Three strictly correlated electrons in a row of two model atoms

On a continuous line, the density ρ is a sum of normalized peaks, with weights 2 for exp(−1.5|x|) and 1 for exp(−2|x − 4|). Pairs at distance d repel with w = exp(−d/2). V is the least mean repulsion of any plan, a joint distribution of the three positions with density ρ.

Bounds on the repulsion are rounded outwards (lower ones down, upper ones up), but the terms of a sum to the nearest. Gaps come from the printed numbers.

Let N(x) be the mean number to the left of x. For falling, convex w, Seidl's plan is optimal (Colombo, De Pascale and Di Marino): draw t uniformly from (0, 1), and put the electrons where N(x) = t, t + 1 and t + 2. It keeps the count in every interval as steady as whole numbers allow. Here the electrons' territories meet at x = 0.00 and 2.48.

To bound its energy, cut t into K equal slices. Since w is convex, a pair's mean repulsion in a slice is at least w at its mean distance (Jensen), and at most the chord of w there, drawn across all distances that the positions' ranges allow (w at the least, if they are unbounded). For K = 5, with the chords from unrounded positions:
t | ranges of the positions | mean positions | repulsion ≥ | ≤
0 to 0.2 | −∞ to −1.07, 0.00 to 0.15, 2.48 to 3.55 | −1.740, 0.071, 3.166 | 0.4043 + 0.0860 + 0.2128 ≥ 0.703 | 0.977
0.2 to 0.4 | −1.07 to −0.61, 0.15 to 0.34, 3.55 to 3.89 | −0.8155, 0.2398, 3.7415 | 0.5900 + 0.1024 + 0.1736 ≥ 0.866 | 0.878
0.4 to 0.6 | −0.61 to −0.34, 0.34 to 0.61, 3.89 to 4.11 | −0.467, 0.466, 4.003 | 0.6272 + 0.1070 + 0.1706 ≥ 0.904 | 0.913
0.6 to 0.8 | −0.34 to −0.15, 0.61 to 1.07, 4.11 to 4.46 | −0.24, 0.81, 4.27 | 0.5916 + 0.1049 + 0.1773 ≥ 0.873 | 0.886
0.8 to 1 | −0.15 to 0.00, 1.07 to 2.48, 4.46 to ∞ | −0.0717, 1.6026, 4.9623 | 0.4329 + 0.0807 + 0.1864 ≥ 0.700 | 0.943

Averaging over the slices, with the last upper bound standing for V in gap/V:
K | V ≥ | V ≤ | gap/V | time
1 | 0.799 | 2.289 | 183% | <0.01 s
2 | 0.799 | 1.223 | 52% | 0.01 s
5 | 0.8092 | 0.9194 | 14% | 0.02 s
20 | 0.8144 | 0.8287 | 1.8% | 0.06 s
100 | 0.81540 | 0.81690 | 0.18% | 0.3 s
500 | 0.815538 | 0.815713 | 0.021% | 1 s

The dual certificate is the Kantorovich potential u, whose slope at x is the leftward force from the other electrons when one is at x. With u(−∞) = 0, uncertified and from unrounded positions:
x | ρ | N(x) | the others | u′ | u
−3 | 0.017 | 0.011 | 0.0, 2.6 | 0.141 | 0.286
−2.5 | 0.035 | 0.024 | 0.0, 2.7 | 0.179 | 0.366
−2 | 0.075 | 0.050 | 0.0, 3.0 | 0.223 | 0.466
−1.5 | 0.16 | 0.105 | 0.1, 3.3 | 0.274 | 0.590
−1 | 0.33 | 0.223 | 0.2, 3.6 | 0.329 | 0.741
−0.5 | 0.71 | 0.472 | 0.4, 4.0 | 0.368 | 0.917
0 | 1.5 | 1.000 | −5.8, 2.5 | 0.117 | 1.081
0.5 | 0.71 | 1.528 | −0.4, 4.0 | −0.229 | 0.989
1 | 0.34 | 1.778 | −0.2, 4.4 | −0.188 | 0.883
1.5 | 0.16 | 1.898 | −0.1, 4.8 | −0.132 | 0.803
2 | 0.093 | 1.959 | 0.0, 5.3 | −0.083 | 0.750
2.5 | 0.085 | 2.001 | −4.4, 0.0 | −0.159 | 0.711
3 | 0.15 | 2.057 | −1.9, 0.0 | −0.157 | 0.629
3.5 | 0.38 | 2.179 | −1.1, 0.1 | −0.142 | 0.555
4 | 1.0 | 2.498 | −0.5, 0.5 | −0.139 | 0.486
4.5 | 0.37 | 2.815 | −0.1, 1.1 | −0.141 | 0.415
5 | 0.14 | 2.932 | 0.0, 1.7 | −0.138 | 0.345
5.5 | 0.050 | 2.975 | 0.0, 2.2 | −0.127 | 0.279

Moving the peaks, with their shapes fixed (K = 200):
centres | V ≥ | V ≤
0, 2 | 1.25431 | 1.25512
0, 3 | 0.99159 | 0.99227
0, 6 | 0.63619 | 0.63671
0, 8 | 0.56910 | 0.56963